Ising model on the Kekulé-distorted honeycomb lattice, with J₁, J₂, W and h

The infinite Kekulé-distorted honeycomb lattice has sites (0,−2), (2,−2), (−2,0), (2,0), (−2,2), (0,2), repeated with periods (7,0) and (0,7), with metric R² = x² + xy + y². Each site has a spin σ = ±1, and H = Σ J σᵢσⱼ + Σ W σᵢσⱼσₖ − Σ h σᵢ, counting each pair once, with couplings labelled by symmetry class. W acts on every image of the triangle (2,0), (5,0), (0,2) (2 per site).

class | R² | example | pairs per site
1 | 4 | (2,0) to (0,2) | 1
2 | 9 | (2,0) to (5,0) | 1/2

Bound the ground-state energy per site, E₀, for (J₁, J₂, W, h) = (3, 1, 1, 5), (−4, 4, 1, 4) and (6, −2, 1, 2).

With spatial averages M = ⟨σ⟩, C = ⟨σᵢσⱼ⟩ and T = ⟨σᵢσⱼσₖ⟩, the energy per site is E = J₁C₁ + (1/2)J₂C₂ + 2WT − hM. An inequality that holds in every state of a small cluster can be averaged over all the cluster's symmetry images. That makes it a linear constraint on these moments in any configuration, periodic or not. Below, a, b, c, … are the values on a cluster's sites, in order, and brackets give the classes of their pairs. Each step adds a constraint that the last optimum violates, and minimizes E again. The steps were picked from a wider search, with the final certificate known.

For (3, 1, 1, 5), E = −5M + 3C₁ + (1/2)C₂ + 2T. Term by term, E ≥ −21/2 at the moments (M, C₁, C₂, T) = (1, −1, −1, −1).
On the pair a (2,0), b (0,2) [in class 1], L₁ = ⟨(1−a)(1−b)⟩ = 1 − 2M + C₁ ≥ 0. It was −2 at the last optimum; now linear programming gives E ≥ −11/2 at (0, −1, −1, −1).
On the triangle a (2,0), b (5,0), c (0,2) [ac in class 1; abc in T], ⟨(1−a)(1+b)(1−c) + (1+a)(1+b)(1+c)⟩ = 2 + 2M + 2C₁ + 2T, so L₂ = 1 + M + C₁ + T ≥ 0. It was −1; now E ≥ −31/6 at (1/3, −1/3, −1, −1).
On (2,0), (5,0) [in class 2], L₃ = ⟨(1−a)(1−b)⟩ = 1 − 2M + C₂ ≥ 0. It was −2/3; now E ≥ −29/6 at (1/3, −1/3, −1/3, −1).
The certificate is E + 29/6 = (7/3)L₁ + (2/3)L₂ + (1/2)L₃ + (4/3)(1 + T), in which no term is negative. From above, a search of periodic cells suggests σ = −1 only where x − y ≡ 2, 12, 17, 18 mod 21 (18-site cell). Per cell 12 of 18 and 6 of 9 pairs are antiparallel, which matches the optimum, so E₀ = −29/6.
Relative to the ordering energy (a uniformly random configuration’s energy minus this one’s), 29/6, the gap went 117%, 14%, 6.9%, 0, and dropping one constraint reopens it to 97% (L₁), 14% (L₂) or 6.9% (L₃). For general couplings the multipliers are (J₁ − J₂ + h)/3 on L₁, (2J₁ + J₂ − h)/3 on L₂, J₂/2 on L₃ and (6W + h − 2J₁ − J₂)/3 on (1 + T). Varying h alone, the proof holds for 1 ≤ h ≤ 7. Below 1 the structure is beaten by σ = −1 only where x − y ≡ 2, 3 mod 7 (6-site cell), with moments (0, −1, −1, 0).

For (−4, 4, 1, 4), E = −4M − 4C₁ + 2C₂ + 2T. With L₁ to L₃, E ≥ −8 at (1, 1, 1, −1).
On the sites of L₂, ⟨(1−a)(1−b)(1+c) + (1+a)(1−b)(1−c)⟩ = 2 − 2M − 2C₁ + 2T, so L₄ = 1 − M − C₁ + T ≥ 0. It was −2; now E ≥ −6 at (0, 1, −1, 0).
On a (2,0), b (5,0), c (0,2), d (5,2), e (0,5), add these lines, whose means follow the arrows:
  −3(b + e) → −6M
  −2bd − 4ac → −6C₁
  3(ab + ce) → 6C₂
  2de − (ae + bc) → 0, in a further class 5, with R² = 19
  3(abc + ace) → 6T
Over 2⁵ states the least sum is −8, so L₅ = 4 − 3M − 3C₁ + 3C₂ + 3T ≥ 0. It was −2; now E ≥ −16/3 at (1/3, 1, −1/3, 1/3).
The certificate is E + 16/3 = L₃ + L₄ + (1/3)L₅ + 2(1 − C₁). Take σ = −1 only where x − y ≡ 2, 4, 17, 19 mod 21 (18-site cell). Per cell 0 of 18 and 6 of 9 pairs are antiparallel, which matches the optimum, so E₀ = −16/3.
Relative to the ordering energy, 16/3, the gap went 50%, 13%, 0, and dropping one constraint reopens it to 25% (L₃), 25% (L₄) or 13% (L₅). The simpler choice of σ = +1 everywhere has moments (1, 1, 1, 1), so the certificate's nonzero term is L₅ = 4, and it lies (1/3)·4 = 4/3 above the lower bound.

For (6, −2, 1, 2), E = −2M + 6C₁ − C₂ + 2T. With L₁ to L₅, E ≥ −7 at (0, −1, 1, 0).
On the sites of L₅, add:
  −3(c + d) → −6M
  3(ac + bd) → 6C₁
  −2ce − 4ab → −6C₂
  2de − (ad + bc) → 0, in class 5
  3(abc + abd) → 6T
Over 2⁵ states the least sum is −8, so L₆ = 4 − 3M + 3C₁ − 3C₂ + 3T ≥ 0. It was −2; now E ≥ −19/3 at (0, −1, 1/3, 0).
The certificate is E + 19/3 = L₁ + L₂ + (1/3)L₆ + 3(1 + C₁). Take σ = −1 only where 2x + y ≡ 2, 5, 10, 11 mod 14 (12-site cell). Per cell 12 of 12 and 2 of 6 pairs are antiparallel, which matches the optimum, so E₀ = −19/3.
Relative to the ordering energy, 19/3, the gap went 11%, 0, and dropping one constraint reopens it to 11% (L₁), 16% (L₂) or 11% (L₆). For general couplings the multipliers are (J₂ + 2W + h)/2 on L₁, (J₂ + 4W)/2 on L₂, −J₂/6 on L₆ and (2J₁ − J₂ − 6W − h)/2 on (1 + C₁). Varying W alone, the proof holds for 1/2 ≤ W ≤ 2. Above 2 the structure is beaten by σ = −1 only where x − y ≡ 2, 12, 17, 18 mod 21 (18-site cell), with moments (1/3, −1/3, −1/3, −1).

The searches whose results were kept took 0.3 s.